Pairing of 18 active electrons in levels of a ring: quasi-spin bounds

Above one frozen level, the model keeps six levels (m=±1, m=±2, m=±3, m=±4, m=±5, m=±6) at ε = 0, 3, 8, 15, 24, 35 (in model units), with room for Ω = 2, 2, 2, 2, 2, 2 time-reversed pairs. All 18 electrons are paired (seniority 0). With p_j pairs in level j, and S₊ = Σ S_j₊ creating a pair in any state,
H = 6 p₂ + 16 p₃ + 30 p₄ + 48 p₅ + 70 p₆ − G S₊S₋, G = 1.5.
Bound the lowest energy E in this sector.

Bounds are rounded outwards (lower ones down, upper ones up), and the terms that go into them to the safe side. Gaps come from the printed numbers, unless stated otherwise.

The levels are quasi-spins 1, 1, 1, 1, 1, 1, with S_j₊S_j₋ = p_j(Ω_j − p_j + 1). The Fermi sea p = (2, 2, 2, 2, 1, 0) gives E ≤ 152 − 1.5·(2·1 + 2·1 + 2·1 + 2·1 + 1·2) = 137. The total quasi-spin is ≤ 6, so its Casimir gives S₊S₋ ≤ 9·4 = 36 and E ≥ 152 − 1.5·36 = 98. The state φ that attains 36 fills each level to 3/4, and has energy (3/4)·340 − 54 ≤ 201.00.

Schur complement. The state φ draws 9 of 12 places without replacement, so its energy variance is (9·3/11)·[16792/12 − (340/12)²] ≤ 1464.273. Orthogonal to φ the quasi-spin is ≤ 5, so S₊S₋ ≤ 8·3 and H ≥ 152 − 1.5·24 = 116. The lower root of (201 − E)(116 − E) = 1464.273 gives E ≥ 101.31.

Cauchy–Schwarz. Here the hole ordering S₊S₋ = S₋S₊ + 6 does better. With weights w = 0.053, 0.059, 0.073, 0.111, 0.335, 0.369 of sum 1, S₋S₊ ≤ Σ S_j₋S_j₊/w_j, so H ≥ Σ f_j(p_j) − 9 with convex f_j:
f₁ = −(1.5/0.053)(p + 1)(2 − p), increments 0, 56.60
f₂ = 6 p − (1.5/0.059)(p + 1)(2 − p), increments 6.00, 56.85
f₃ = 16 p − (1.5/0.073)(p + 1)(2 − p), increments 16.00, 57.10
f₄ = 30 p − (1.5/0.111)(p + 1)(2 − p), increments 30.00, 57.03
f₅ = 48 p − (1.5/0.335)(p + 1)(2 − p), increments 48.00, 56.96
f₆ = 70 p − (1.5/0.369)(p + 1)(2 − p), increments 70.00, 78.13
The 9 smallest increments end at 57.03 (next: 57.10) and give p = (2, 2, 1, 2, 2, 0), so E ≥ 0 + 12 − 25.096 + 60 + 96 − 8.131 − 9 ≥ 125.77.

Pair vibrations (RPA). Close the lowest five levels, with ten pairs and energy 200. Let b = S_j₋/√Ω_j above and S_j₊/√Ω_j below. Then b†b is at most the number of excitations and [b, b†] ≤ 1, so Bogoliubov's sum of squares for true bosons, if stable, still bounds H from below. The modes solve
2/z + 2/(z − 6) + 2/(z − 16) + 2/(z − 30) + 2/(z − 48) + 2/(70 − z) = 1/1.5.
At z = 54.12 the left side is at most 0.036955 + 0.041563 + 0.052466 + 0.082919 + 0.326798 + 0.125945 < 1/1.5, so this chemical potential is stable, and the roots below that are ≤ 1.501, 8.477, 19.195, 33.915 and 54.12. Their shifts from the closed levels give the zero-point energy, and the missing pair counts at the chemical potential, so E ≥ 200 − 54.12 − (1.501 − 0) − (8.477 − 6) − (19.195 − 16) − (33.915 − 30) − (54.12 − 48) ≥ 128.67.

Barta. No off-diagonal element of H is positive, so E is at least the least local energy Hψ/ψ of any ψ > 0. With the amplitude Π x_j^p_j on each placement of the 9 pairs, Hψ/ψ = Σ 2ε_j p_j − G[9 + (Σ p_j/x_j)(Σ (Ω_j − p_j) x_j)]. For x = 1, 0.914, 0.771, 0.572, 0.185, 0.0785, the five lowest of the 50 fillings p and the highest are
(2, 2, 2, 2, 1, 0): 152 − 1.5·(9 + 15.685·0.342) ≥ 130.45
(0, 1, 2, 2, 2, 2): 334 − 1.5·(9 + 43.474·2.914) ≥ 130.47
(1, 0, 2, 2, 2, 2): 328 − 1.5·(9 + 43.38·2.828) ≥ 130.48
(2, 2, 1, 0, 2, 2): 264 − 1.5·(9 + 41.774·1.915) ≥ 130.50
(2, 1, 0, 2, 2, 2): 302 − 1.5·(9 + 42.88·2.456) ≥ 130.53
(1, 2, 2, 2, 0, 2): 244 − 1.5·(9 + 34.757·1.37) ≥ 159.07
So E ≥ 130.45.

The projected BCS state (S₁₊ + 0.89 S₂₊ + 0.7 S₃₊ + 0.45 S₄₊ + 0.11 S₅₊ + 0.025 S₆₊)⁹|0⟩/9! has a squared norm of about 0.000178, the t⁹ coefficient of (1 + t)² (1 + 0.7921 t)² (1 + 0.49 t)² (1 + 0.2025 t)² (1 + 0.0121 t)² (1 + 0.000625 t)². It has ⟨p⟩ ≈ 1.99, 1.98, 1.97, 1.94, 1.05, 0.0644 and, from unrounded values, Σ 2ε_j⟨p_j⟩ ≤ 156.6147 and ⟨S₊S₋⟩ ≥ 15.09051, so E ≤ 156.6147 − 1.5·15.09051 ≤ 133.979. Barta's least and greatest local energies Hψ/ψ for a converged ψ > 0 (50 components, 20 ms) give 133.716 ≤ E ≤ 133.717, with ⟨p⟩ ≈ 1.99, 1.98, 1.98, 1.94, 1.05, 0.0615. That upper bound is a gain of 3.283 on the sea, of which this projected state misses 8.0%.

The column G = 1.5 gives the gap from each lower bound above to 133.717, as a share of that gain. The other two use their own gains, and retuned, unrounded bounds.
method | G = 0.375 | G = 1.5 | G = 6 | time
Casimir | 6223% | 1088% | 109% | <1 ms
Schur | 11812% | 987% | 47% | <1 ms
Cauchy–Schwarz | 1072% | 242% | 53% | 60 ms
bosons | 62% | 154% | 57% | 0.2 s
Barta | 263% | 99.5% | 6.5% | 70 ms